Ground-state bootstrap of two coupled Kerr oscillators with one-photon driving

Bosonic modes a and b have, with no cut-off on the number of quanta,
  H = a†²a² + a†a + 2(a† + a) + b†²b² + b†b + 2(b† + b) + 0.25(a†b† + ab).
Bound its lowest eigenvalue E₀ on both sides.

Bounds, including derived ones, are rounded outwards (lower ones down, upper ones up). Widths and growth factors come from the printed numbers, and keep two significant digits.

Means are taken in a ground state, averaged over (a, b) → (b, a) and complex conjugation, so they are real. The equations of motion are
  [a, H] = 2a†a² + a + 0.25b† + 2
  [b, H] = 2b†b² + 0.25a† + b + 2
Stationarity, ⟨[O, H]⟩ = 0, gives
  O = a: 2⟨a†a²⟩ + ⟨a⟩ + 0.25⟨b⟩ + 2 = 0
  O = a²: 4⟨a†a³⟩ + 4⟨a²⟩ + 0.5⟨b†a⟩ + 4⟨a⟩ = 0
  O = ab: 2⟨a†a²b⟩ + 2⟨b†ab²⟩ + 0.25⟨a†a⟩ + 2⟨ab⟩ + 0.25⟨b†b⟩ + 2⟨a⟩ + 2⟨b⟩ + 0.25 = 0
  O = b: 2⟨b†b²⟩ + 0.25⟨a⟩ + ⟨b⟩ + 2 = 0
No operator lowers the ground energy, so ⟨O†[H, O]⟩ ≥ 0:
  O = a: −2⟨a†²a²⟩ − ⟨a†a⟩ − 0.25⟨ab⟩ − 2⟨a⟩ ≥ 0
  O = a†: 2⟨a†²a²⟩ + 5⟨a†a⟩ + 0.25⟨ab⟩ + 2⟨a⟩ + 1 ≥ 0
  O = a†a: −0.25⟨ab⟩ − 2⟨a⟩ ≥ 0
  O = a†b: 2⟨a†²b†a²b⟩ − 2⟨a†b†²ab²⟩ − 0.25⟨a†a²b⟩ + 4⟨a†b†ab⟩ + 0.25⟨b†ab²⟩ − 2⟨b†²b²⟩ − 2⟨a†ab⟩ + 2⟨b†ab⟩ − 0.5⟨ab⟩ − 2⟨b⟩ ≥ 0

For a short certificate, H equals −4.36 + v†Gv, where the positive pivots of G's Gaussian elimination show that it is a sum of squares:
  v = (b†b, a†a, b, a, b†, a†, 1), G = [1, 0, −0.4985, 0.0548, 0.4985, −0.0548, −0.7731; 0, 1, 0.0548, −0.4985, −0.0548, 0.4985, −0.7731; −0.4985, 0.0548, 1.2259, 0.0238, 0, 0.125, 1.492; 0.0548, −0.4985, 0.0238, 1.2259, 0.125, 0, 1.492; 0.4985, −0.0548, 0, 0.125, 0.3203, −0.0238, 0.0095; −0.0548, 0.4985, 0.125, 0, −0.0238, 0.3203, 0.0095; −0.7731, −0.7731, 1.492, 1.492, 0.0095, 0.0095, 3.7194], pivots ≈ 1.0, 1.0, 0.97, 0.97, 0.0013, 0.0013, 0.014
So E₀ ≥ −4.36.

By themselves, squares O†O with O above degree 2 add nothing, since their leading terms can't cancel. They count in the rows that impose both ⟨O†O⟩ ≥ 0 and ⟨O†[H, O]⟩ ≥ 0. The table has the least and greatest ⟨H⟩ that the constraints allow, for all O up to a degree, from exactly checked semidefinite duals. The width between them is relative to 0.257, the best upper bound's gain over the best coherent state, whose energy is about −3.981.

constraints | free moments | lower | upper | width | seconds
squares only | 21 | −4.23791 | none | — | 0.04
both, degree 2 | 29 | −4.23790 | −4.201 | 0.14 | 0.1
both, degree 3 | 66 | −4.237743815 | −4.237743744 | 2.8×10⁻⁷ | 0.6

A trial state with 30 oscillator states a mode gives E₀ ≤ −4.237743805. With constraints left out at degree 3, each bound's distance from the opposite end of the best interval, [−4.237743815, −4.237743805], grows by the factor in brackets:

restriction | lower | upper
O above degree 2 only annihilates | −4.23787 (×13000) | −4.23704 (×9900)
O above degree 2 has at most one creation operator | −4.2377488 (×500) | −4.23757 (×2400)
no O above degree 2 mixes modes | −4.2377470 (×320) | −4.237726 (×250)
⟨O†[H, O]⟩ ≥ 0 only to degree 2, stationarity kept | −4.237743891 (×8.6) | −4.23759 (×2200)
⟨O†O⟩ only to degree 2 | −4.237804 (×6000) | −4.23721 (×7500)

With ⟨H⟩ at most the trial state's energy, the constraints bound other means, beside uncertified values.

mean of | certified at degree 3 | an optimum with squares only
a†a | [0.74531, 0.74532] | 0.75
a†²a² | [0.31523, 0.31524] | 0.32
a† + a | [−1.67169, −1.67168] | −1.67
a†² + a² | [1.02514, 1.02515] | 1.02
a†b + b†a | [1.42991, 1.42992] | 1.43
a†b† + ab | [1.31153, 1.31155] | 1.31
a†b†ab | [0.51602, 0.51603] | 0.52

The best coherent state, rounded to a = −0.8 and b = −0.8, gives E₀ ≤ −3.980. The ratio ⟨a†²a²⟩/⟨a†a⟩² is in [0.5674, 0.5676], so the number distribution is narrower than Poisson's. The variance of a + a† is in [0.7212, 0.7213], below the vacuum's 1. The covariance of a†a and b†b is negative, in [−0.03949, −0.03945].